Valence bonds for a Heisenberg magnet on a square pyramid

Site i has spin sᵢ and spin vector Sᵢ (ħ = 1). Enclose the lowest level E₀ of total spin 1/2, for
  (a) H = 3S₁·S₂ + 5S₁·S₄ + S₁·S₅ + 3S₂·S₃ + 3S₂·S₅ + 5S₃·S₄ + S₃·S₅ + 3S₄·S₅, with all spins 1/2
  (b) H = S₁·S₂ + S₁·S₄ + 2S₁·S₅ + S₂·S₃ + 5S₂·S₅ + S₃·S₄ + 5S₃·S₅ + 5S₄·S₅, with all spins 1/2
  (c) H = 2S₁·S₂ + 2S₁·S₄ + 2S₁·S₅ + 2S₂·S₃ + 2S₂·S₅ + 4S₃·S₄ + 5S₃·S₅ + 5S₄·S₅, with all spins 1/2

Bounds, including those on percentages, are rounded outwards (lower ones down, upper ones up). Percentages come from the rounded numbers as printed.

(a) Let (i j) be the singlet ↑ᵢ↓ⱼ − ↓ᵢ↑ⱼ, and let the unpaired spin point up. A basis is a = (1 2)(3 4), b = (2 3)(4 5), c = (1 2)(4 5), d = (1 4)(2 3), e = (2 5)(3 4). The operator Tᵢⱼ = ½ − 2Sᵢ·Sⱼ is 1 minus the swap, and crossed bonds reduce by (1 3)(2 4) = (1 2)(3 4) + (1 4)(2 3) and (1 3)↑₂ = (1 2)↑₃ + (2 3)↑₁. It turns a, b, c, d, e into
  T₁₂: 2a, −c, 2c, −a, −a
  T₁₄: −d, −d, a + b + c + d + e, 2d, a + b + c + d + e
  T₁₅: a + e, b + d, −a − b − d − e, b + d, a + e
  T₂₃: −d, 2b, −b, 2d, −b
  T₂₅: −e, −e, a + b + c + d + e, a + b + c + d + e, 2e
  T₃₄: 2a, −e, −a, −a, 2e
  T₃₅: a + c, b + e, a + c, −a − b − c − e, b + e
  T₄₅: −c, 2b, 2c, −b, −b
Here H = 6 + K/2 with K = −3T₁₂ − 5T₁₄ − T₁₅ − 3T₂₃ − 3T₂₅ − 5T₃₄ − T₃₅ − 3T₄₅, and
  Ka = −18a + 2c + 8d + 2e
  Kb = −14b + 3c + 4d + 7e
  Kc = −3a − 4b − 21c − 7d − 7e
  Kd = 6a − 2c − 20d − 2e
  Ke = −3a − 5c − 5d − 23e

The characteristic polynomial is x⁵ + 96x⁴ + 3580x³ + 64848x² + 571104x + 1959552 = (x + 12)(x + 18)(x³ + 66x² + 1384x + 9072). At x = −29.58 − u, x³ + 66x² + 1384x + 9072 is −(u³ + 22.74u² + 104.3692u + 0.0795…), which has no zero for u ≥ 0, and at x = −29.57 it has the other sign, about 0.96. The factor x + 18 vanishes at −18 and x + 12 vanishes at −12. So the lowest root lies between −29.58 and −29.57. Hence −8.79 ≤ E₀ ≤ −8.785. The best single pairing, (1 2)(3 4), has −6, so resonance supplies between 31% and 32% of E₀.

(b) Here H = 21/4 + K/2 with K = −T₁₂ − T₁₄ − 2T₁₅ − T₂₃ − 5T₂₅ − T₃₄ − 5T₃₅ − 5T₄₅, and
  Ka = −11a + 2d + 3e
  Kb = −19b + c − d + e
  Kc = −8a − 3b − 23c − 4d − 4e
  Kd = 2a + 3b − 11d
  Ke = −2a − c − d − 20e

The characteristic polynomial is x⁵ + 84x⁴ + 2766x³ + 44524x² + 349389x + 1066248 = (x² + 28x + 177)(x³ + 56x² + 1021x + 6024). At x = −22.94 − u, x³ + 56x² + 1021x + 6024 is −(u³ + 12.82u² + 30.4508u + 0.126…), and at x = −22.93 it is about 0.18. The factor x² + 28x + 177 first vanishes at −14 − √19 ≈ −18.36. So the lowest root lies between −22.94 and −22.93. Hence −6.22 ≤ E₀ ≤ −6.215. The best single pairing, (1 2)(4 5), has −9/2, so resonance supplies between 27% and 28% of E₀.

(c) Here H = 6 + K/2 with K = −2T₁₂ − 2T₁₄ − 2T₁₅ − 2T₂₃ − 2T₂₅ − 4T₃₄ − 5T₃₅ − 5T₄₅, and
  Ka = −19a + 4d
  Kb = −21b + 2c + e
  Kc = −3a − 23c − 2d − 2e
  Kd = 9a + 6b + 3c − 12d + 3e
  Ke = −2a − 2c − 2d − 21e

The characteristic polynomial is x⁵ + 96x⁴ + 3622x³ + 66848x² + 599625x + 2069280 = (x² + 44x + 479)(x³ + 52x² + 855x + 4320). At x = −23 − u, x³ + 52x² + 855x + 4320 is −(u³ + 17u² + 50u + 4). The lowest root is −22 − √5 ≈ −24.2361. Hence E₀ = −5 − √5/2 ≈ −6.1180. The best single pairing, (1 2)(3 5), has −21/4, so resonance supplies about 14% of E₀.